Barta bounds for the 4dσ level of FO¹⁶⁺ at R = 0.8

An electron in ℝ³ has H = −½Δ − 9/r_A − 8/r_B in atomic units, with A and B fixed 0.8 apart. With ξ = (r_A+r_B)/0.8 and η = (r_B−r_A)/0.8, 4dσ is f(ξ)g(η), where f has one node and g has 2 nodes. We enclose its energy E without any integral.

Bounds are rounded outwards (lower ones down, upper ones up). Gaps come from the printed bounds.

For E = −(25/8)p², 2r_Ar_B(H−E) acts on fg as the sum of
X = −(ξ²−1)∂² − 2ξ∂ + p²(ξ²−1) − 13.6ξ and Y = −(1−η²)∂² + 2η∂ + p²(1−η²) − 0.8η.
X's second eigenvalue α and Y's third β grow with p and cancel at 4dσ, so α + β ≥ 0 at some p proves E ≥ −(25/8)p². Barta's inequality, applied between the nodes, keeps them within the ranges of Xf/f and Yg/g for trial functions with the right numbers of nodes. These ratios have poles unless Xf and Yg vanish at the nodes.

From below, take p = 1.9, t = (ξ−1)/(ξ+1) in [0,1), and f = (ξ+1)^(2.58) e^(−1.9ξ)h(t). Then Xf/f has the term (3.8×3.58 − 13.6)ξ ≥ 0.004, and the rest is −12.384 − 6.6564t − [t(1−t)²h″ + (1 − 4.44t − 4.16t²)h′]/h. Put h = (t−0.203)exp(∫v dt) with v ≈ 0.2821, which makes Xf vanish at 0.203. That makes the rest
−7.7400 − 0.3097t + 0.7685t² − 0.0796t³,
whose turning and end values are −7.7400 at t = 0, −7.7719 at 0.21 and −7.3608 at 1. Adding the ξ term's 0.004, α ≥ −7.768.
Put g = (η+0.61)(η−0.68)exp(∫v dη) with v = ℓ + (η+0.61)(η−0.68)(−0.02), where ℓ ≈ 0.1281 + 0.5318η has the least degree that makes Yg vanish at −0.61 and 0.68. Then Yg/g = 3.61 − 0.8η − 3.61η² − (1−η²)(0.5518 + 0.1054η + 0.2788η² − 0.0213η³ + 0.0004η⁴) + 2η(0.1364 + 0.5332η − 0.02η²) − (−4.7756 − 0.6668η − 2.1299η² + 0.08η³), the last bracket coming from differentiating the factor (η+0.61)(η−0.68). That is
7.8338 + 0.0341η − 0.1408η² + 0.0068η³ + 0.2784η⁴ − 0.0213η⁵ + 0.0004η⁶,
whose turning and end values are 7.9523 at η = −1, 7.7979 at −0.55, 7.8359 at 0.13, 7.8322 at 0.42 and 7.9913 at 1. So β ≥ 7.797, α + β ≥ 0.029, and E ≥ −(25/8)(1.9)² ≥ −11.29. Here and below, coefficients are shown rounded, but each step and value uses the exact ones.

From above, take p = 1.88, and f = (ξ+1)^(2.617) e^(−1.88ξ)h(t). Then Xf/f has the term (3.76×3.617 − 13.6)ξ ≤ −0.00008, and the rest is −12.4569 − 6.8487t − [t(1−t)²h″ + (1 − 4.286t − 4.234t²)h′]/h. Put h = (t−0.2068)exp(∫v dt) with v ≈ 0.2591, which makes Xf vanish at 0.2068. That makes the rest
−7.8804 − 0.6423t + 0.7130t² − 0.0671t³,
whose turning and end values are −7.8804 at t = 0, −8.0318 at 0.48 and −7.8768 at 1. Adding the ξ term's −0.00008, α ≤ −7.876.
Put g = (η+0.606)(η−0.676)exp(∫v dη) with v = ℓ + (η+0.606)(η−0.676)(−0.018), where ℓ ≈ 0.1260 + 0.5012η has the least degree that makes Yg vanish at −0.606 and 0.676. Then Yg/g = 3.5344 − 0.8η − 3.5344η² − (1−η²)(0.5202 + 0.0981η + 0.2476η² − 0.0181η³ + 0.0003η⁴) + 2η(0.1334 + 0.5024η − 0.018η²) − (−4.8365 − 0.6464η − 2.0073η² + 0.072η³)
= 7.8507 + 0.0151η − 0.2496η² + 0.0082η³ + 0.2473η⁴ − 0.0181η⁵ + 0.0003η⁶,
whose turning and end values are 7.8435 at η = −1, 7.7773 at −0.71, 7.8509 at 0.03, 7.7981 at 0.71 and 7.8539 at 1. So β ≤ 7.854, α + β ≤ −0.022, and E ≤ −(25/8)(1.88)² ≤ −11.04.

At p = 1.9, α's floor −7.768 becomes −9.26 with the node 0.203 at 0.193 and −8.20 with the node 0.203 at 0.213. At p = 1.9, β's floor 7.797 becomes 7.29 with the node −0.61 at −0.66, 6.91 with the node −0.61 at −0.56, 6.54 with the node 0.68 at 0.63, 7.04 with the node 0.68 at 0.73 and 7.789 without the coefficient −0.02. Without (ξ+1)^(2.58), Xf/f would fall like −9.8ξ and give no bound.

Tuning p, the nodes and the polynomials in the two exponents, of the listed degrees in t and η, gives these bounds on E. It starts from a fit to the finite-difference results below. The slack is how far the floors lie under α and β at the true p.
degrees | lower | upper | gap/(−E) | slack under α, β | time
1, 2 | −11.24 | −11.06 | 1.6% | 0.03, 0.05 | 0.1 s
1, 3 | −11.23 | −11.07 | 1.4% | 0.03, 0.04 | 0.2 s
2, 4 | −11.1690 | −11.1617 | 0.065% | 0.005, 0.001 | 0.2 s
2, 5 | −11.1687 | −11.1625 | 0.056% | 0.005, 0.001 | 0.1 s
3, 6 | −11.16396 | −11.16369 | 0.0024% | 4×10⁻⁵, 4×10⁻⁵ | 0.2 s
4, 8 | −11.1638973 | −11.1638875 | 8.8×10⁻⁵% | 5×10⁻⁶, 2×10⁻⁶ | 0.2 s

Finite differences, uncertified, give E ≈ −11.1639 and α = −β ≈ −7.850, with f vanishing at t ≈ 0.205 and g vanishing at η ≈ −0.608 and 0.677.